Laser alignment of 1,2-benzoquinone at 20 GW/cm²

Treat 1,2-benzoquinone (SMILES O=C1C=CC=CC1=O) as a rigid rotor with polarizabilities 14.22, 13.03 and 6.37 Å³ along its principal axes of inertia a, b and c (B3LYP/def2-SVPD), in a linearly polarized, nonresonant laser. With no angular momentum about the polarization, a state is a function of the polarization's direction n = (x, y, z) in that frame. In GHz, with L = −i n×∇ on the unit sphere, rounded rotational constants, a coupling of 0.3163 per Å³·GW/cm² and an isotropic shift dropped,

H = 3.24 L_x² + 2.43 L_y² + 1.39 L_z² − 49.7x² − 42.1y².

Ignoring nuclear spin, bound the ground level E, the distance δ to the lowest level that is odd under n → −n, and the alignment ⟨x²⟩. All claims are about this model, not about experiment.

Bounds, including derived ones, are rounded outwards (lower ones down, upper ones up). Percentages come from the printed numbers.

Write X = x², Y = y² and Z = z², so that X + Y + Z = 1. Since ‖(iL_x − w·yz)ψ‖² ≥ 0, L_x² ≥ w(Z − Y) − w²YZ for any real w, and cyclically for the other axes. The choices w = (−2.073, 3.78, −1.83) give

3.24 L_x² ≥ −6.71652(Z − Y) − 13.92334596YZ,
2.43 L_y² ≥ 9.1854(X − Z) − 34.720812ZX,
1.39 L_z² ≥ −2.5437(Y − X) − 4.654971XY,

so H ≥ U ≈ −37.971X − 37.927Y − 15.902Z − 13.923YZ − 34.721ZX − 4.655XY. A quadratic on a triangle is lowest at a corner, or at a stationary point of an edge or of the inside. The corners give −37.971, −37.927 and −15.902, and the stationary points −39.123 at (0.818, 0, 0.182) and −39.113 at (0.505, 0.495, 0). Hence E ≥ −39.13, where the potential alone gives −49.7.

The table shows what each square is worth, with the other w's optimized again. If the w's add to zero, U is the local energy of the exponential of a quadratic form, as in Barta's method. Slack is the distance to the best upper bound below, −37.91380711, relative to the zero-point energy 11.8.

choice | bound | slack
all three free | −39.13 | 10%
sum zero: (−2.01, 3.8, −1.79) | −39.16 | 11%
without 3.24 L_x² | −41.25 | 28%
without 2.43 L_y² | −44.95 | 60%
without 1.39 L_z² | −40.63 | 23%

From above, |x|³ has ⟨x²⟩ = 7/9 and energy 3.82·9/5 − 49.7·7/9 − 42.1/9, so E ≤ −36.45, too high by 12% of the zero-point energy. To converge, keep the spherical harmonics of one parity up to degree J (Ritz's upper bound), and among the rest replace the potential by −49.7. That lowers H and leaves only degree J + 2 coupled, while higher degrees lie above 1.39(J + 4)(J + 5) − 49.7.

J (even, odd) | E | odd level | δ | time
0, 1 | [−47, −30] | [−40.1, −34.4] | [−11, 13] | 10 ms
2, 3 | [−38.25, −37.39] | [−37.33, −37.17] | [0.0, 1.1] | 10 ms
4, 5 | [−37.917, −37.903] | [−37.2861, −37.2845] | [0.616, 0.633] | 10 ms
6, 7 | [−37.913818, −37.913737] | [−37.2858414, −37.2858355] | [0.627895, 0.627983] | 20 ms
8, 9 | [−37.91380732, −37.91380711] | [−37.285840713, −37.285840700] | [0.627966, 0.627967] | 20 ms

This passes the three squares at J = 2. Without the laser δ would be 3.82, so it is now 0.16 of that. E is concave in the coefficient 49.7 of −x², with slope −⟨x²⟩. It is at least −37.594 at 49.2 and −38.2376 at 50.2, and at most −37.9138 midway. So (−37.594 + 37.9138)/0.5 ≤ ⟨x²⟩ ≤ (−37.9138 + 38.2376)/0.5, and the a axis of 1,2-benzoquinone has 0.6396 ≤ ⟨x²⟩ ≤ 0.6476. The last Ritz state has means (0.644, 0.238, 0.118) for (X, Y, Z), uncertified.

Gaps and ratios use the printed bounds unless stated. Intermediate decimals and uncertified values are each rounded from full precision.